Three lower bounds compared for a well between two plateaus

(a) A particle on the line has H = −d²/dx² + V with V = 8 tanh⁴x + 9 tanh²x + 9 tanh x (ħ²/2m = 1). E₀ is its lowest energy. Bound E₀ by a solvable potential, by a factorization and by Temple's inequality.
(b) As in (a), with V = 12 tanh⁴x + 9 tanh²x + 9 tanh x.

Bounds are rounded outwards (lower ones down, upper ones up), and energy variances are rounded up. Gaps, percentages and ratios of misses come from the rounded numbers as printed.

(a) Put t = tanh x ∈ (−1, 1), so that t′ = 1 − t² and V = 8t⁴ + 9t² + 9t, which tends to 8 on the left and 26 on the right.

The Rosen–Morse potential V₀ = 130t²/9 + 80t/9 has levels eₙ = 130/9 − (10/3 − n)² − (1600/81)/(10/3 − n)² while 10/3 − n > 2√10/3, and a continuum from 50/9. Since
  V − V₀ + 1 = 8t⁴ − 49t²/9 + t/9 + 1 = 8(t² − 7/20)² + (7/45)(t + 5/14)² + 1/6300 ≥ 0
min–max gives E₀ ≥ 14/9 − 1 = 5/9.

For real W(x), integrating ‖ψ′ + Wψ‖² by parts gives H = A†A + U, with A = d/dx + W and U = V + W′ − W². As A†A ≥ 0, E₀ ≥ inf U, and a number lies under U if the difference can be written with no negative term. With W = kt² + bt + a, U = (8 − k²)t⁴ − (2bk + 2k)t³ + (−2ak − b² − b + 9)t² + (−2ab + 2k + 9)t + b − a², and inf U is largest near a = 1.32, b = 2.69 and k = −1.09. For W = −t² + 11t/4 + 4/3,
  W′ = 2t³ − 11t²/4 − 2t + 11/4 and W² = t⁴ − 11t³/2 + 235t²/48 + 22t/3 + 16/9
  U = 7t⁴ + 15t³/2 + 65t²/48 − t/3 + 35/36
  U − 189/200 = 7t⁴ + 15t³/2 + 65t²/48 − t/3 + 49/1800 = 7(t² + 15t/28 − 1/20)² + (19/420)(t + 35/76)² + 7/54720 ≥ 0
so E₀ ≥ 189/200 = 0.945.

Let E₁ be the bottom of the rest of the spectrum. The Rosen–Morse potential V₀ = 63t²/4 + 35t/4 has levels eₙ = 63/4 − (7/2 − n)² − (1225/64)/(7/2 − n)² while 7/2 − n > √70/4, and a continuum from 7. Since
  V − V₀ + 5/3 = 8t⁴ − 27t²/4 + t/4 + 5/3 = 8(t² − 9/20)² + (9/20)(t + 5/18)² + 43/3600 ≥ 0
min–max gives E₁ ≥ 103/16 − 5/3 = 229/48 > 14/3. If E₁ ≥ ρ, then (H − E₀)(H − ρ) ≥ 0, so a state of mean energy η < ρ and variance σ² gives Temple's bounds η − σ²/(ρ − η) ≤ E₀ ≤ η.

For ψ = φ = e^(−3x/2) (sech x)^(7/2), (H − 5/4)ψ = (8t⁴ − 27t²/4 − 3t/2)φ. Averaging over the normalized φ², (n + 7)⟨tⁿ⁺¹⟩ = n⟨tⁿ⁻¹⟩ − 3⟨tⁿ⟩, so ⟨t⟩ = −3/7, ⟨t²⟩ = 2/7, ⟨t³⟩ = −4/21, ⟨t⁴⟩ = 1/7, ⟨t⁵⟩ = −25/231, ⟨t⁶⟩ = 20/231 and ⟨t⁸⟩ = 25/429. Then
  (ψ, (H − 5/4)ψ) = ⟨8t⁴ − 27t²/4 − 3t/2⟩ = 8/7 − 27/14 + 9/14 = −1/7
  ‖(H − 5/4)ψ‖² = ⟨64t⁸ − 108t⁶ − 24t⁵ + 729t⁴/16 + 81t³/4 + 9t²/4⟩ = 1600/429 − 720/77 + 200/77 + 729/112 − 27/7 + 9/14 = 13021/48048
so η = 5/4 − 1/7 = 31/28 and σ² = 13021/48048 − (1/7)² < 0.251. Thus E₀ ≥ 31/28 − 0.251/(14/3 − 31/28) > 1.036.

So 1.036 ≤ E₀ ≤ 1.108, a gap of 2.4% of the zero-point energy (3.03). Numerically (uncertified) E₀ ≈ 1.0764. On the same scale the lower bounds 0.555, 0.945 and 1.036 miss it by 17%, 4.3% and 1.3%, and the upper by 1.0%. Here Temple's inequality comes 0.1314/0.0404 ≈ 3.3 times closer than the factorization.

(b) Put t = tanh x ∈ (−1, 1), so that t′ = 1 − t² and V = 12t⁴ + 9t² + 9t, which tends to 12 on the left and 30 on the right.

The Rosen–Morse potential V₀ = 63t²/4 + 35t/4 has levels eₙ = 63/4 − (7/2 − n)² − (1225/64)/(7/2 − n)² while 7/2 − n > √70/4, and a continuum from 7. Since
  V − V₀ + 9/8 = 12t⁴ − 27t²/4 + t/4 + 9/8 = 12(t² − 3/10)² + (9/20)(t + 5/18)² + 37/3600 ≥ 0
min–max gives E₀ ≥ 31/16 − 9/8 = 13/16.

With W = kt² + bt + a, U = (12 − k²)t⁴ − (2bk + 2k)t³ + (−2ak − b² − b + 9)t² + (−2ab + 2k + 9)t + b − a², and inf U is largest near a = 1.21, b = 2.81 and k = −1.35. For W = −3t²/2 + 8t/3 + 7/6,
  W′ = 3t³ − 8t²/3 − 3t + 8/3 and W² = 9t⁴/4 − 8t³ + 65t²/18 + 56t/9 + 49/36
  U = 39t⁴/4 + 11t³ + 49t²/18 − 2t/9 + 47/36
  U − 13/10 = 39t⁴/4 + 11t³ + 49t²/18 − 2t/9 + 1/180 = (39/4)(t² + 22t/39 − 1/50)² + (1/1341)(t − 149/100)² + 5179t²/581100 ≥ 0
so E₀ ≥ 13/10 = 1.3.

The Rosen–Morse potential V₀ = 20t² + 8t has levels eₙ = 20 − (4 − n)² − 16/(4 − n)² while 4 − n > 2, and a continuum from 12. Since
  V − V₀ + 13/4 = 12t⁴ − 11t² + t + 13/4 = 12(t² − 1/2)² + (t + 1/2)² ≥ 0
min–max gives E₁ ≥ 83/9 − 13/4 = 215/36 > 23/4.

For ψ = φ = e^(−3x/2) sech⁴x, (H − 7/4)ψ = (12t⁴ − 11t² − 3t)φ. Averaging over the normalized φ², (n + 8)⟨tⁿ⁺¹⟩ = n⟨tⁿ⁻¹⟩ − 3⟨tⁿ⟩, so ⟨t⟩ = −3/8, ⟨t²⟩ = 17/72, ⟨t³⟩ = −7/48, ⟨t⁴⟩ = 5/48, ⟨t⁵⟩ = −43/576, ⟨t⁶⟩ = 11/192 and ⟨t⁸⟩ = 41/1152. Then
  (ψ, (H − 7/4)ψ) = ⟨12t⁴ − 11t² − 3t⟩ = 5/4 − 187/72 + 9/8 = −2/9
  ‖(H − 7/4)ψ‖² = ⟨144t⁸ − 264t⁶ − 72t⁵ + 121t⁴ + 66t³ + 9t²⟩ = 41/8 − 121/8 + 43/8 + 605/48 − 77/8 + 17/8 = 23/48
so η = 7/4 − 2/9 = 55/36 and σ² = 23/48 − (2/9)² = 557/1296. Thus E₀ ≥ 55/36 − (557/1296)/(23/4 − 55/36) = 867/608 > 1.425.

So 1.425 ≤ E₀ ≤ 1.528, a gap of 3.1% of the zero-point energy (3.36). Numerically (uncertified) E₀ ≈ 1.4917. On the same scale the lower bounds 0.812, 1.300 and 1.425 miss it by 20%, 5.7% and 2.0%, and the upper by 1.1%. Here Temple's inequality comes 0.1917/0.0667 ≈ 2.9 times closer than the factorization.